Finite-size gap criteria for a qutrit chain with a matrix-product ground state

On an infinite chain with the states |0⟩, |1⟩, |2⟩, Ω has amplitudes ⋯A(s₁)A(s₂)⋯, where
A(0) = [[2,2], [1,1]]
A(1) = [[1,1], [1,2]]
A(2) = [[1,1], [1,1]]
In H = Σhᵢ, each h projects 2 adjacent sites on the kernel of their density matrix in Ω. Bound the bulk gap Δ.

All bounds are rounded outwards (lower ones down, upper ones up). The percentage width comes from the printed bounds, as does the percentage after “at least”, which is rounded down.

The entries of A(s₁)A(s₂) give the 2-site states that occur in Ω:
(1,1): 6|00⟩ + 4|01⟩ + 4|02⟩ + 3|10⟩ + 2|11⟩ + 2|12⟩ + 3|20⟩ + 2|21⟩ + 2|22⟩
(1,2): 6|00⟩ + 6|01⟩ + 4|02⟩ + 3|10⟩ + 3|11⟩ + 2|12⟩ + 3|20⟩ + 3|21⟩ + 2|22⟩
(2,1): 3|00⟩ + 2|01⟩ + 2|02⟩ + 4|10⟩ + 3|11⟩ + 3|12⟩ + 3|20⟩ + 2|21⟩ + 2|22⟩
(2,2): 3|00⟩ + 3|01⟩ + 2|02⟩ + 4|10⟩ + 5|11⟩ + 3|12⟩ + 3|20⟩ + 3|21⟩ + 2|22⟩
They span 4 of 9 dimensions. Products of length 2 span all 2×2 matrices and 3 sites have exactly 4 zero-energy states. So on any longer stretch those differ only by their end indices, and Ω is the infinite chain's only one. The range of h is the orthogonal complement, spanned by these vectors:
|10⟩ − |12⟩ − |20⟩ + |22⟩
|00⟩ − |02⟩ + |10⟩ − |20⟩ − |22⟩
|10⟩ − |12⟩ + |20⟩ − 2|22⟩
|00⟩ − 2|02⟩ − |10⟩ + |20⟩ + |22⟩
|01⟩ + |10⟩ + |11⟩ − |20⟩ − 3|21⟩

H² is H plus anticommutators, and only those of overlapping terms can be negative. Projectors obey {h₁,h₂} ≥ −c(h₁ + h₂), where c² is the largest eigenvalue x < 1 of h₁h₂. Its distinct blocks with such an x above 0:
On the 27 states connected to |000⟩ h₁ and h₂ have ranks 15 and 15; x = 0.854
So c ≤ 0.925: H² ≥ (1 − 2c)H has coefficient −0.85 and fails.

Finite-size criteria. Let εₘ be the least nonzero level of m consecutive terms. Here ε₅ ≥ 0.0770, so for weights wⱼ the translates of (Σwⱼhⱼ)² sum to at least ε₅(Σwⱼ)²H/5, by Cauchy–Schwarz. That sum counts the products of terms n apart with weight qₙ = Σwⱼwⱼ₊ₙ. Compared with q₁H², it lacks only products of commuting terms, which are ≥ 0, and h² = h bounds its excess.
Knabe's flat weights: w = (1, 1, 1, 1, 1), q = (5, 4, 3, 2, 1), so 4H² + H ≥ (5²/5)·0.0770H, which is empty unless ε₅ > 1/5.
Gosset and Mozgunov's j(m + 1 − j): w = (5, 8, 9, 8, 5), q = (259, 224, 154, 80, 25), so 224H² + 35H ≥ (35²/5)·0.0770H, which is empty unless ε₅ > 1/7.

The transfer map E(X) = ΣA(s)XA(s)ᵀ is [[6,6,6,6], [4,5,4,5], [4,4,5,5], [3,4,4,6]] on X₁₁,X₁₂,X₂₁,X₂₂. From (x − 1)(x³ − 21x² + 38x − 6) = 0 its top eigenvalue is λ = 19.02, with left eigenvector L = [[1,1.129], [1.129,1.328]] and right R = [[1,0.7418], [0.7418,0.6863]]. The next in modulus is 1.81, so the correlation length is 0.425.

One site has density matrix [[0.4575,0.3872,0.3121], [0.3872,0.3294,0.2646], [0.3121,0.2646,0.2131]]. A single mode Σₓe^(ikx)(Oₓ − ⟨O⟩)Ω is orthogonal to Ω, so Δ is at most its energy f/S, where f and S are the Fourier sums over all x of ⟨O₀†HOₓ⟩ and of the connected Cₓ = ⟨O₀†Oₓ⟩. Cₓ and S come from unrounded values:
O | ⟨O⟩ | C₀, C₁, C₂ | f | k | S | Δ ≤
|0⟩⟨0| | 0.457 | 0.248, 0.00720, 0.000667 | 0.1636 − 0.01120 cos k | 0 | 0.2641 | 0.578
|0⟩⟨1| | 0.387 | 0.179, −0.00779, −0.000431 | 0.1196 − 0.01220 cos k | 0 | 0.1630 | 0.659
|0⟩⟨2| | 0.312 | 0.116, 0.00106, 0.000105 | 0.0766 − 0.00433 cos k | 0 | 0.118 | 0.613
|1⟩⟨0| | 0.387 | 0.308, −0.00779, −0.000431 | 0.1003 − 0.01060 cos k | 0 | 0.2911 | 0.309
|1⟩⟨1| | 0.329 | 0.221, 0.00867, 0.000808 | 0.0691 − 0.00469 cos k | 0 | 0.240 | 0.269
|1⟩⟨2| | 0.265 | 0.143, −0.000364, 6.27×10⁻⁶ | 0.04647 − 0.003633 cos k | 0 | 0.1424 | 0.301
|2⟩⟨0| | 0.312 | 0.360, 0.00106, 0.000105 | 0.647 − 0.0142 cos k | 0 | 0.362 | 1.75
|2⟩⟨1| | 0.265 | 0.259, −0.000364, 6.27×10⁻⁶ | 0.4654 − 0.01262 cos k | 0 | 0.2587 | 1.76
|2⟩⟨2| | 0.213 | 0.168, −0.000599, −0.0000538 | 0.301 − 0.0105 cos k | 0 | 0.166 | 1.75
Optimizing a plane wave of one tensor B that replaces the A's on 1, 2, 3, 4, 5 sites (8, 24, 72, 216, 648 parameters, 3 s) gives Δ ≤ 0.1207, 0.119625, 0.119572, 0.119569, 0.119568 at k = 0.

The lower bounds from each length follow, but no length makes a finite-size criterion positive. A semidefinite program also finds a γ for which H² − γH splits into positive m-term pieces and positive distant products, so Δ ≥ γ.
m | largest matrix | εₘ ≥ | unknowns in the program | γ | seconds
2 | 27 | 0.0758 | 15 | 0.0956 | 0.02
3 | 81 | 0.0769 | 276 | 0.11860 | 0.2
4 | 243 | 0.0770 | 3003 | 0.119527 | 8
5 | 729 | 0.0770 | – | not run | 0.5

So 0.119527 ≤ Δ ≤ 0.119568, a width of 0.034% of the upper bound. The level ε₅ ≤ 0.0771, with ≈0, <1, 3, 50, 47% of its energy on successive terms, lies at least 35% below Δ: the ends put it inside the bulk gap.

Multiplying A(1) by t and rebuilding h gives these brackets, from γ on 3 terms and B on 4 sites:
t | correlation length | Δ
1/3 | 0.245 | 0.487 to 0.488
1/2 | 0.299 | 0.322 to 0.323
1 | 0.425 | 0.118 to 0.120
2 | 0.520 | 0.0523 to 0.0527
3 | 0.530 | 0.0418 to 0.0421